Completing the square for a Mie (4, 3) potential in two dimensions

(a) A particle in two dimensions has H = −∇² + V with V = 64/r⁴ − 256/(3r³) (ħ²/2m = 1). E₀ is its lowest energy. Bound E₀ from below by factorizing H, and from above by a trial state.
(b) E₀ is its lowest energy with angular momentum ℓ = 1. The rest is as in (a).
(c) E₀ is its lowest energy with angular momentum ℓ = 3. The rest is as in (a).

Bounds are rounded outwards (lower ones down, upper ones up). Gaps, and the percentages by which bounds miss, come from the rounded numbers as printed.

(a) The ground state has no node, so work among radial states. Here ∇²ψ = ψ″ + ψ′/r, with weight r.

For real W(r), integrating ‖ψ′ + Wψ‖² by parts gives H = A†A + U, with A = d/dr + W and U = V + div W − W², where div W = W′ + W/r (it is enough to treat ψ that vanish near r = 0). As A†A ≥ 0, E₀ ≥ inf U, and a number lies under U if the difference can be written with no negative term.

With W = a, U = −a² + a/r − 256/(3r³) + 64/r⁴, and inf U is largest near a = 0.499. For W = 1,
  div W = 1/r and W² = 1
  U = −1 + 1/r − 256/(3r³) + 64/r⁴
  r⁴(U + 65/3) = 62r⁴/3 + r³ − 256r/3 + 64 = (r − 1)²(62r²/3 + 127r/3 + 64) + r/3 ≥ 0
so E₀ ≥ −65/3 > −21.67.

With W = b + a/r², U = −b² + b/r − 2ab/r² − (a + 256/3)/r³ + (64 − a²)/r⁴, and inf U is largest near a = −4.49 and b = 3.71. For W = 11/3 − 13/(3r²),
  div W = 11/(3r) + 13/(3r³) and W² = 121/9 − 286/(9r²) + 169/(9r⁴)
  U = −121/9 + 11/(3r) + 286/(9r²) − 81/r³ + 407/(9r⁴)
  r⁴(U + 14) = 5r⁴/9 + 11r³/3 + 286r²/9 − 81r + 407/9 = (r − 1)²(5r²/9 + 43r/9 + 373/18) + (361/18)(r − 21/19)² ≥ 0
so E₀ ≥ −14.

Upper bound. The mean energy of any trial state is at least E₀. Take ψ = φ = r^(21/2) e^(−9r), so that ψ′/φ = 21/(2r) − 9. Averaging over the normalized φ², ⟨rⁿ⁺¹⟩/⟨rⁿ⟩ = (n + 23)/18, so ⟨1/r⁴⟩ = 4374/7315, ⟨1/r³⟩ = 243/385, ⟨1/r²⟩ = 54/77 and ⟨1/r⟩ = 9/11. Then
  kinetic = ⟨81 − 189/r + 441/(4r²)⟩ = 81 − 1701/11 + 1701/22 = 81/22
  potential = ⟨−256/(3r³) + 64/r⁴⟩ = −20736/385 + 279936/7315 = −10368/665
and E₀ ≤ 81/22 − 10368/665 < −11.90.

So −14.00 ≤ E₀ ≤ −11.90, a gap of 23% of the zero-point energy (9.24). Numerically (uncertified) E₀ ≈ −12.089. On the same scale the lower bounds −21.67 and −14.00 miss it by 104% and 21%, and the upper by 2.0%. In the numerical state, and for the last W, ⟨A†A⟩ makes up 11% of E₀ + 14 and ⟨U + 14⟩ the other 89%.

(b) Writing ψ = re^(iθ)f(r) makes f a radial function in 4 dimensions, with ∇²f = f″ + 3f′/r and weight r³.

For real W(r), integrating ‖f′ + Wf‖² by parts gives H = A†A + U, with A = d/dr + W and U = V + div W − W², where div W = W′ + 3W/r (it is enough to treat f that vanish near r = 0).

With W = a, U = −a² + 3a/r − 256/(3r³) + 64/r⁴, and inf U is largest near a = 1.47. For W = 1,
  div W = 3/r and W² = 1
  U = −1 + 3/r − 256/(3r³) + 64/r⁴
  r⁴(U + 39/2) = 37r⁴/2 + 3r³ − 256r/3 + 64 = (r − 1)²(37r²/2 + 40r + 160/3) + (49/6)(r − 8/7)² ≥ 0
so E₀ ≥ −39/2 = −19.5.

With W = b/r + a/r², U = (2b − b²)/r² + (−2ab + a − 256/3)/r³ + (64 − a²)/r⁴, and inf U is largest near a = −8.00 and b = 8.18. For W = 8/r − 8/r²,
  div W = 16/r² − 8/r³ and W² = 64/r² − 128/r³ + 64/r⁴
  U = 104/(3r³) − 48/r²
  r³(U + 55/4) = 55r³/4 − 48r + 104/3 = (r − 1)²(55r/4 + 13/80) + (2187/80)(r − 91/81)² ≥ 0
so E₀ ≥ −55/4 = −13.75.

Upper bound. Take f = φ = r^(19/2) e^(−9r), so that f′/φ = 19/(2r) − 9. Averaging over the normalized φ², ⟨rⁿ⁺¹⟩/⟨rⁿ⟩ = (n + 23)/18, so ⟨1/r⁴⟩ = 4374/7315, ⟨1/r³⟩ = 243/385, ⟨1/r²⟩ = 54/77 and ⟨1/r⟩ = 9/11. Then
  kinetic = ⟨81 − 171/r + 361/(4r²)⟩ = 81 − 1539/11 + 9747/154 = 675/154
  potential = ⟨−256/(3r³) + 64/r⁴⟩ = −20736/385 + 279936/7315 = −10368/665
and E₀ ≤ 675/154 − 10368/665 < −11.20.

So −13.75 ≤ E₀ ≤ −11.20, a gap of 26% of the height above the bottom of the well (9.95). Numerically (uncertified) E₀ ≈ −11.380. On the same scale the lower bounds −19.50 and −13.75 miss it by 82% and 24%, and the upper by 1.8%. In the numerical state, and for the last W, ⟨A†A⟩ makes up 15% of E₀ + 55/4 and ⟨U + 55/4⟩ the other 85%.

(c) Writing ψ = r³e^(3iθ)f(r) makes f a radial function in 8 dimensions, with ∇²f = f″ + 7f′/r and weight r⁷.

For real W(r), integrating ‖f′ + Wf‖² by parts gives H = A†A + U, with A = d/dr + W and U = V + div W − W², where div W = W′ + 7W/r (it is enough to treat f that vanish near r = 0).

With W = a, U = −a² + 7a/r − 256/(3r³) + 64/r⁴, and inf U is largest near a = 3.12. For W = 8/3,
  div W = 56/(3r) and W² = 64/9
  U = −64/9 + 56/(3r) − 256/(3r³) + 64/r⁴
  r⁴(U + 11) = 35r⁴/9 + 56r³/3 − 256r/3 + 64 = r(r − 1)²(35r/9 + 238/9) + 49(r − 503/441)² + 1007/3969 ≥ 0
so E₀ ≥ −11.

With W = b/r + a/r², U = (6b − b²)/r² + (−2ab + 5a − 256/3)/r³ + (64 − a²)/r⁴, and inf U is largest near a = −8.00 and b = 9.57. For W = 19/(2r) − 8/r²,
  div W = 57/r² − 40/r³ and W² = 361/(4r²) − 152/r³ + 64/r⁴
  U = 80/(3r³) − 133/(4r²)
  r³(U + 625/81) = 625r³/81 − 133r/4 + 80/3 = (r − 6/5)²(625r/81 + 500/27) + r/12 ≥ 0
so E₀ ≥ −625/81 > −7.72.

Upper bound. Take f = φ = r^(13/2) e^(−15r/2), so that f′/φ = 13/(2r) − 15/2. Averaging over the normalized φ², ⟨rⁿ⁺¹⟩/⟨rⁿ⟩ = (n + 21)/15, so ⟨1/r⁴⟩ = 1125/2584, ⟨1/r³⟩ = 75/152, ⟨1/r²⟩ = 45/76 and ⟨1/r⟩ = 3/4. Then
  kinetic = ⟨225/4 − 195/(2r) + 169/(4r²)⟩ = 225/4 − 585/8 + 7605/304 = 2475/304
  potential = ⟨−256/(3r³) + 64/r⁴⟩ = −800/19 + 9000/323 = −4600/323
and E₀ ≤ 2475/304 − 4600/323 = −31525/5168 < −6.10.

So −7.72 ≤ E₀ ≤ −6.10, a gap of 26% of the binding energy. Numerically (uncertified) E₀ ≈ −6.267. On the same scale the lower bounds −11.00 and −7.72 miss it by 76% and 23%, and the upper by 2.7%. In the numerical state, and for the last W, ⟨A†A⟩ makes up 12% of E₀ + 625/81 and ⟨U + 625/81⟩ the other 88%.